A one-dimensional cluster ABC with contact forces

The real line holds one particle A of mass 2, one particle B of mass 2 and one particle C of mass 1. H = Σpᵢ²/2mᵢ + Σgᵢⱼδ(xᵢ − xⱼ) over three pairs (ħ = 1), where g(AB) = −2, g(AC) = 0 and g(BC) = −1. Is ABC stable, and where is the bottom E of its spectrum?

Decimal bounds, including those on the margin of stability, are rounded outwards (lower ones down, upper ones up). Percentages come from the printed bounds.

A pair of reduced mass μ has the cusp exp(−κ|x|), with κ = −μg: κ(AB) = 2 × 1 = 2, κ(AC) = 0 × 2/3 = 0 and κ(BC) = 1 × 2/3 = 2/3. So AB is bound at −½ × 2 × 2 = −2 and BC is bound at −½ × 2/3 × 1 = −1/3.

Hall–Post: the internal kinetic energy is the sum of the pairs' relative ones with weights (mᵢ + mⱼ)/5, and each weight divides that pair's energy. That gives E ≥ −2/(4/5) − (1/3)/(3/5) = −55/18 ≥ −3.0556.

Barta: E is at least the least Hψ/ψ of any positive ψ. The product ψ of the three cusps cancels every δ, and decays in each gap at the rate a = Σκ of the pairs spanning it. With vᵢ = −∂ᵢ ln ψ/mᵢ, the three orderings up to reflection have
ordering | a | v | Hψ/ψ = −Σ½mv² | probability
ABC | 2, 2/3 | −1, 2/3, 2/3 | −1 − 4/9 − 2/9 = −5/3 | 1/2
ACB | 2, 8/3 | −1, −2/3, 4/3 | −1 − 2/9 − 16/9 = −3 | 1/8
BAC | 8/3, 2/3 | −4/3, 1, 2/3 | −16/9 − 1 − 2/9 = −3 | 3/8
The least value, in ACB and BAC, proves E ≥ −3. The probabilities go as 1/Πa, and averaging gives E ≤ −7/3 ≤ −2.3333.

The v need not be a gradient. Squaring ∂ᵢ + mᵢvᵢ proves E ≥ −max Σ½mv² whenever the separation speeds of two neighbours, before and after their exchange, add up to at least −2g: 4 for AB, 0 for AC and 2 for BC. The optimum rounds to this, with v reversed and negated in mirror images.
ordering | v | Σ½mv²
ABC | −1.19, 0.75, 0.9 | 2.3836
ACB | −0.87, −0.66, 1.19 | 2.3908
BAC | −1.19, 0.87, 0.66 | 2.3908
In BAC, for instance, BA has 2.06 + 1.94 = 4 with ABC and AC has −0.21 + 0.21 = 0 with BCA. Hence E ≥ −2.3908.

For an upper bound, let the rate in a gap depend freely on the two groups that it separates: a = 2.2 for A–BC, 2.5 for B–AC and 0.76 for C–AB.
ordering | probability | v | Σ½mv² | contacts Σga
ABC | 0.4579 | −1.1, 0.72, 0.76 | 2.017 | −4.4 − 0.76 = −5.16
ACB | 0.1392 | −1.1, −0.3, 1.25 | 2.818 | −2.5
BAC | 0.4029 | −1.25, 0.87, 0.76 | 2.608 | −5
The unrounded entries give E ≤ −2.3585, and sums of 3, 8 and 24 such functions give −2.3640, −2.3688 and −2.3697 (0.51 s).

Against E ≤ −2.3697, relative gaps are 29% for Hall–Post, 27% for Barta and 0.76% for the unrounded v, whose bound is −2.3878 (7 ms). Uncertified, the optimum's multipliers (and the trial state) give probability 0.420 (0.447) to ABC, 0.421 (0.409) to BAC and 0.159 (0.144) to ACB, while ⟨δ⟩ is 2.01 (2.01) for AB, 0.55 (0.58) for AC and 0.76 (0.72) for BC.

Thresholds are −2 for C + AB, −1/3 for A + BC and 0 for B + AC. So ABC is stable, by at least 0.3697 and at most 0.3878, against C + AB.